Contact forces on a line: energy bounds for AAAABB with masses 2 : 3

Particles on a continuous line, at zero total momentum, have H = Σpᵢ²/2mᵢ − Σgᵢⱼ δ(xᵢ − xⱼ), with ħ = 1, masses m_A = 2 and m_B = 3, and couplings g_AA = 1, g_AB = 2 and g_BB = 2. Like particles are bosons. Bound the bottom E of the spectrum of AAAABB, and test its stability.

Bounds given as decimals are rounded outwards (lower ones down, upper ones up), and decimal values of ε down. Percentages come from the printed numbers.

Pairs. If the kinetic energy is shared out as Σaᵢⱼpᵢⱼ², with pᵢⱼ conjugate to xᵢ − xⱼ, each attractive pair contributes at least −g²/4a. With μ the reduced mass, the naive a = 1/(10μ) drops the pairs' overall motion, and Hall and Post's a = (mᵢ + mⱼ)/(2μΣm) does not. Their optimized version also mixes spectators' momenta into each pᵢⱼ (particles are numbered alphabetically). Percentages are gaps to the best upper bound, relative to its size.
The attractive pairs AA, AB and BB get a = (1/10, 1/12, 1/15) and E ≥ 6 × (−5/2) + 8 × (−12) − 15 = −126 (134%), or a = (1/7, 25/168, 1/7) and E ≥ 6 × (−7/4) + 8 × (−168/25) − 7 = −3563/50 (32%). With p₁₂ = (p₁ − p₂)/2, p₁₅ = (p₁ − p₅)/2 − (7/44)(p₂ + p₃ + p₄) − (3/22)p₆ and p₅₆ = (p₅ − p₆)/2, the shares can be a = (0.099004, 0.17379, 0.14948), rounded down, and E ≥ −67.88 (26%).

Orderings. Cut space into the orderings of the particles, and split each contact's g into shares y and y′ for the two orderings that meet there. In one ordering, give the particles numbers u that step up by y from left to right. Completing the squares |∂ᵢΨ + 2mᵢuᵢΨ|², with Σmu shifted to 0, absorbs those shares and leaves the energy ε = −2[Σmu² − (Σmu)²/Σm], so E ≥ min ε. One choice is y = g/2. Another is Barta's, 2mᵢuᵢ = −∂ᵢ ln ψ for ψ = exp(−Σκᵢⱼ|xᵢ − xⱼ|) with κ = μg, and then ε is ψ's local energy. Mirror images are counted together.
Here κ = 1 (AA), 12/5 (AB) and 3 (BB).
ordering | ε for y = g/2 | 2mu from ψ | its ε
AAAABB | −299/7 | −39/5, −29/5, −19/5, −9/5, 33/5, 63/5 | −1544/25
AAABAB | −398/7 | −39/5, −29/5, −19/5, 9/5, 3, 63/5 | −1412/25
AAABBA | −353/7 | −39/5, −29/5, −19/5, 9/5, 39/5, 39/5 | −1328/25
AABAAB | −1553/28 | −39/5, −29/5, −3, 1, 3, 63/5 | −1352/25
AABABA | −458/7 | −39/5, −29/5, −3, 1, 39/5, 39/5 | −1268/25
AABBAA | −53 | −39/5, −29/5, −3, 3, 29/5, 39/5 | −1256/25
ABAAAB | −353/7 | −39/5, −39/5, −1, 1, 3, 63/5 | −1364/25
ABAABA | −239/4 | −39/5, −39/5, −1, 1, 39/5, 39/5 | −256/5
BAAAAB | −167/4 | −63/5, −3, −1, 1, 3, 63/5 | −1448/25
Halving is limited by AABABA, where u = (0, 1/2, 3/2, 5/2, 7/2, 9/2) and E ≥ −2[97 − 30²/14] = −458/7 (22%). Barta's choice is limited by AAAABB, and gives E ≥ −1544/25 (15%).

Best shares. Maximizing min ε, with y + y′ ≥ g at each contact, is a convex problem, whose solution is rounded here. The last column compares its multipliers with the orderings' probabilities in the best one-term trial state shown below, each rounded so that they add up to 1.
ordering | y | ε | probability
AAAABB | 0.5, 0.5, 0.5, 1.337, 1 | −53.90 | 0.105 / 0.090
AAABAB | 0.5, 0.5, 1.12, 0.663, 1.156 | −53.88 | 0.119 / 0.110
AAABBA | 0.5, 0.5, 1.181, 1, 0.844 | −53.87 | 0.173 / 0.178
AABAAB | 0.5, 0.921, 0.88, 0.5, 1.198 | −53.88 | 0.118 / 0.115
AABABA | 0.5, 0.967, 0.819, 0.984, 0.802 | −53.89 | 0.174 / 0.187
AABBAA | 0.5, 1.016, 1, 1.016, 0.5 | −53.91 | 0.098 / 0.107
ABAAAB | 0.732, 1.079, 0.5, 0.5, 1.233 | −53.87 | 0.103 / 0.101
ABAABA | 0.767, 1.033, 0.5, 1.033, 0.767 | −53.88 | 0.076 / 0.081
BAAAAB | 1.268, 0.5, 0.5, 0.5, 1.268 | −53.87 | 0.034 / 0.031
So E ≥ −53.91, and with six decimals in y, E ≥ −53.877 (0.093%, 0.09 s).

Upper bounds. The state exp(−Σ c × gap between neighbours) is continuous if each rate c depends only on the two groups that the gap separates, and an ordering then has weight Π1/c, as does its mirror image.
Barta's ψ has c = 39/5 (A|AAABB), 63/5 (B|AAAAB), 68/5 (AA|AABB), 78/5 (AB|AAAB), 96/5 (BB|AAAA), 87/5 (AAA|ABB) and 83/5 (AAB|AAB), and the weighted mean of its ε gives E ≤ −53.75. A sum of six such terms gives −53.827 (5.8 s).

Result. The same method bounds the fragments, whose energies are the break-up thresholds. For the whole cluster, −53.877 ≤ E ≤ −53.827. The thresholds obey E(AAABB) ≥ −35.353, E(AAAAB) ≥ −22.644, E(AABB) + E(AA) ≥ −21.519 and E(AAAB) + E(AB) ≥ −15.627, and the rest are no lower than the last, so AAAABB is stable by at least 18.